The order of the low levels of two electrons on charges 3/2, 1/2, 1/2 and 1/2 (square, R = 2.5 bohr)

Two electrons move in the continuum around fixed point charges: X(1), X(2), X(3) and X(4) go round a square of side R, where R = 2.5. In atomic units Ĥ = h₁ + h₂ + 1/r₁₂, with h = −∇²/2 − (3/2)/r_X(1) − (1/2)/r_X(2) − (1/2)/r_X(3) − (1/2)/r_X(4). Energies omit the Coulomb energy among the centres, 2·(1/4)/2.5 + 2·(3/4)/2.5 + (1/4)/3.536 + (3/4)/3.536 ≈ 1.083. The point group is C2v, with X(1) at (0, 0, 1.18), X(2) at (0, 1.77, −0.59), X(3) at (0, 0, −2.36) and X(4) at (0, −1.77, −0.59). Levels are numbered 1¹A₁, 2¹A₁, … in each sector. How much of their order can be proved?

Bounds are rounded outwards (lower ones down, upper ones up). Gaps come from the printed numbers.

The states of h below −0.219 are counted by the eigenvalues above 1 of its Birman–Schwinger kernel. Expanding that in 1540 Sturmians, with a bound on the rest, shows that eigenvalue number 30 is at most 0.969, so there are only 29: 12×a₁ + 7×b₂ + 7×b₁ + 3×a₂. Gaussian orbitals |i⟩ approximate those, and 3×a₁ + b₂ + 2×b₁ more allow for correlation. Bounds on their residuals prove h ≥ Σ eᵢ|i⟩⟨i| − 0.219(1 − P), where P projects on all 35. These are the main ones used below, with their radius about the centre of charge, their mean inverse distance from each kind of centre (which shows where they sit) and their e:

orbital | √⟨r²⟩ | ⟨1/r_X(1)⟩ | ⟨1/r_X(2)⟩ | ⟨1/r_X(3)⟩ | e
1a₁ | 1.56 | 1.47 | 0.42 | 0.30 | −1.6777
2a₁ | 2.34 | 0.49 | 0.51 | 0.59 | −0.9862
1b₂ | 2.58 | 0.44 | 0.54 | 0.33 | −0.8549
1b₁ | 2.83 | 0.45 | 0.35 | 0.30 | −0.7279
3a₁ | 3.8 | 0.44 | 0.29 | 0.23 | −0.6259
4a₁ | 3.5 | 0.36 | 0.36 | 0.54 | −0.5832

Without repulsion a configuration has its bare energy, the sum of its e. A state with an electron outside P is only known to lie above −1.6777 − 0.219 = −1.8967, a ceiling on every bound from these orbitals. Bazley's projection restores part of the repulsion: by Cauchy–Schwarz, 1/r₁₂ is at least the operator that is (Q r₁₂ Q)⁻¹ on a set Q of configurations and 0 elsewhere, so that replacement lowers every level. Here Q holds all 1225 products, and the true Ĥ in the same space gives upper bounds (39 s). Each gap is relative to the level's distance below the one-electron ion at −1.677.

level | leading configuration (uncertified) | its bare energy | lower | upper | gap
1¹A₁ | (1a₁)² 82% | −1.6777 − 1.6777 = −3.3554 | −2.631 | −2.587 | 4.8%
1³A₁ | 1a₁ 2a₁ 95% | −1.6777 − 0.9862 = −2.6639 | −2.321 | −2.313 | 1.3%
2¹A₁ | 1a₁ 2a₁ 71% | −1.6777 − 0.9862 = −2.6639 | −2.247 | −2.221 | 4.8%
1³B₂ | 1a₁ 1b₂ 93% | −1.6777 − 0.8549 = −2.5326 | −2.179 | −2.167 | 2.4%
1¹B₂ | 1a₁ 1b₂ 85% | −1.6777 − 0.8549 = −2.5326 | −2.149 | −2.130 | 4.2%
1³B₁ | 1a₁ 1b₁ 86% | −1.6777 − 0.7279 = −2.4056 | −2.061 | −2.055 | 1.6%
1¹B₁ | 1a₁ 1b₁ 75% | −1.6777 − 0.7279 = −2.4056 | −2.039 | −2.031 | 2.3%
2³A₁ | 1a₁ 3a₁ 79% | −1.6777 − 0.6259 = −2.3036 | −2.006 | −1.999 | 2.2%
3¹A₁ | 1a₁ 3a₁ 60% | −1.6777 − 0.6259 = −2.3036 | −1.983 | −1.970 | 4.4%
3³A₁ | 1a₁ 4a₁ 69% | −1.6777 − 0.5832 = −2.2609 | −1.980 | −1.971 | 3.1%
4¹A₁ | 1a₁ 4a₁ 61% | −1.6777 − 0.5832 = −2.2609 | −1.957 | −1.940 | 6.5%

The same calculation puts every other level at −1.919 or above, so exactly 6·1 + 5·3 = 21 states lie lower, counting each level's spin and spatial degeneracy. The proved order is 1¹A₁ < 1³A₁ < 2¹A₁ < 1³B₂ < 1¹B₂ < 1³B₁ < 1¹B₁ < 2³A₁ < {3¹A₁, 3³A₁} < 4¹A₁, with overlapping enclosures in braces.

Separate Temple–Lehmann bounds with correlated Gaussians narrow 1¹A₁ to [−2.5939678, −2.5939549], 1³A₁ to [−2.3152220, −2.3151924] and 1³B₂ to [−2.1699260, −2.1698845].

Where one configuration makes up at least half of both a triplet and a singlet of the same symmetry, the best of these enclosures test Hund's rule. The means are those of the pure configuration in each spin:

configuration | levels | ⟨r₁₂⟩ | ⟨1/r₁₂⟩ | singlet − triplet | lower level
1a₁ 2a₁ | 1³A₁, 2¹A₁ | 3.06, 2.79 | 0.375, 0.491 | [0.0681924, 0.0942220] | triplet
1a₁ 1b₂ | 1³B₂, 1¹B₂ | 2.94, 2.69 | 0.394, 0.470 | [0.0208845, 0.0399260] | triplet
1a₁ 1b₁ | 1³B₁, 1¹B₁ | 2.99, 2.76 | 0.395, 0.470 | [0.016, 0.030] | triplet
1a₁ 3a₁ | 2³A₁, 3¹A₁ | 3.41, 3.31 | 0.345, 0.420 | [0.016, 0.036] | triplet
1a₁ 4a₁ | 3³A₁, 4¹A₁ | 3.87, 3.79 | 0.316, 0.362 | [0.014, 0.040] | triplet